The low levels of HeH₁₄¹⁵⁺ as a centred heptagonal prism

Nucleus 1 (charge 2) is at (0,0,0); nuclei 2–8 (charge 1) are at height z = 1.2, 1.725 from the z axis, at azimuths 0°, 360/7°, …, 2160/7°; nuclei 9–15 (charge 1) are at height z = −1.2, 1.725 from the z axis, at azimuths 0°, 360/7°, …, 2160/7°. They are held fixed. An electron in ℝ³, at distances r₁, …, r₁₅ from them, has H = −½Δ − 2/r₁ − 1/r₂ − … − 1/r₁₅ in atomic units. Which levels lie below −5.78, and in what order?

Bounds are rounded outwards (lower ones down, upper ones up). Gaps come from the printed bounds.

The point group D₇h makes the sites within {2–15} equivalent. Its 10 symmetry sectors are named here by a function that belongs to each, about the centroid, (s) being the invariant one and φ the azimuth; (x,y), (xy), (xz), (xyz), (cos 3φ) and (z cos 3φ) are 2-fold. The second level of (s) is called 2(s). One s orbital on each of the 15 sites spans 2×(s), (x,y), (z), (xy), (xz), (xyz), (cos 3φ) and (z cos 3φ), and the 45 p orbitals span 2×(s), 4×(x,y), 3×(z), 3×(xy), 3×(xz), 3×(xyz), 3×(cos 3φ), 3×(z cos 3φ), (sin 7φ) and (z sin 7φ).

The table gives the distances Rᵢⱼ and, from their unrounded values, the potential of the other charges Zⱼ and ⟨H⟩ (rounded up) in each nucleus's own 1s orbital.
site | to 1 | to 2–15 | Σ Zⱼ/Rᵢⱼ | 1s energy
1 | – | 2.10 (×14) | 6.66 | −8.65
2 | 2.10 | 1.50 (×2), 2.4, 2.70 (×2), 2.83 (×2), 3.36 (×2), 3.61 (×2), 4.13 (×2) | 5.79 | −6.03

By Birman–Schwinger, the levels below −(3.4)²/2 are as many as the eigenvalues above 3.4 of Σ ZᵢPᵢₙ/n, where Zᵢ is site i's charge and Pᵢₙ projects on its shell n of Sturmians (hydrogen orbitals with exponent 3.4) in the inner product of −½Δ + 5.78. Past shell N, replacing 1/n by 0 can only lower that count, and by 1/(N+1) only raise it. The larger count is finite once 16/(N+1) < 3.4, from N = 4 on. Interval arithmetic gives these numbers of levels in each sector, and of states in all:
N | (s) | (x,y) | (z) | (xy) | (xz) | others | states | time
2 | ≥0 | ≥0 | ≥0 | ≥0 | ≥0 | ≥0 | ≥0 | 20 ms
3 | ≥0 | ≥0 | ≥0 | ≥0 | ≥0 | ≥0 | ≥0 | 30 ms
4 | 1–9 | 0–8 | 0–7 | 0–7 | 0–6 | 0–18 | 1–92 | 0.1 s
6 | 1–2 | 1 | 1 | 0–1 | 0–1 | 0–1 | 4–11 | 0.2 s
8 | 2 | 1 | 1 | 0–1 | 1 | 0 | 7–9 | 0.5 s
12 | 2 | 1 | 1 | 1 | 1 | 0 | 9 | 6.4 s
So exactly 9 states, not counting spin, lie below −5.78.

Moving the exponent from 3.4 until a count changes encloses each level E.
level | N=4 (0.4 s) | N=8 (0.8 s) | N=14 (12 s) | functions | last gap/(−E)
1(s) | [−11.6, −5.8] | [−8.79, −8.52] | [−8.680, −8.634] | 632 | 0.5%
2(s) | [−8.61, −3.55] | [−6.78, −6.44] | [−6.685, −6.646] | 632 | 0.6%
1(x,y) | [−8.44, −4.31] | [−6.940, −6.848] | [−6.9216, −6.9154] | 1097 | 0.09%
1(z) | [−8.47, −4.29] | [−6.94, −6.83] | [−6.9223, −6.9153] | 621 | 0.1%
1(xy) | [−8.22, −3.17] | [−6.03, −5.77] | [−5.987, −5.975] | 1093 | 0.2%
1(xz) | [−8.35, −3.35] | [−6.28, −5.98] | [−6.233, −6.217] | 1082 | 0.3%
Of 14 pairs of levels in different sectors, these columns order 0, 12 and 13. N = 14 proves 1(s) < (1(z), 1(x,y), overlapping) < 2(s) < 1(xz) < 1(xy). For the ground level, the first table's −8.65 is a better ceiling.

With all lengths times 0.5, N = 14 gives 1(s) in [−15.095, −15.083], 1(z) in [−11.8980, −11.8925], 1(x,y) in [−11.9100, −11.9052], 2(s) in [−10.263, −10.241], 1(xz) in [−9.802, −9.791] and 1(xy) in [−9.3290, −9.3223]. These enclosures don't show that any pair changes order.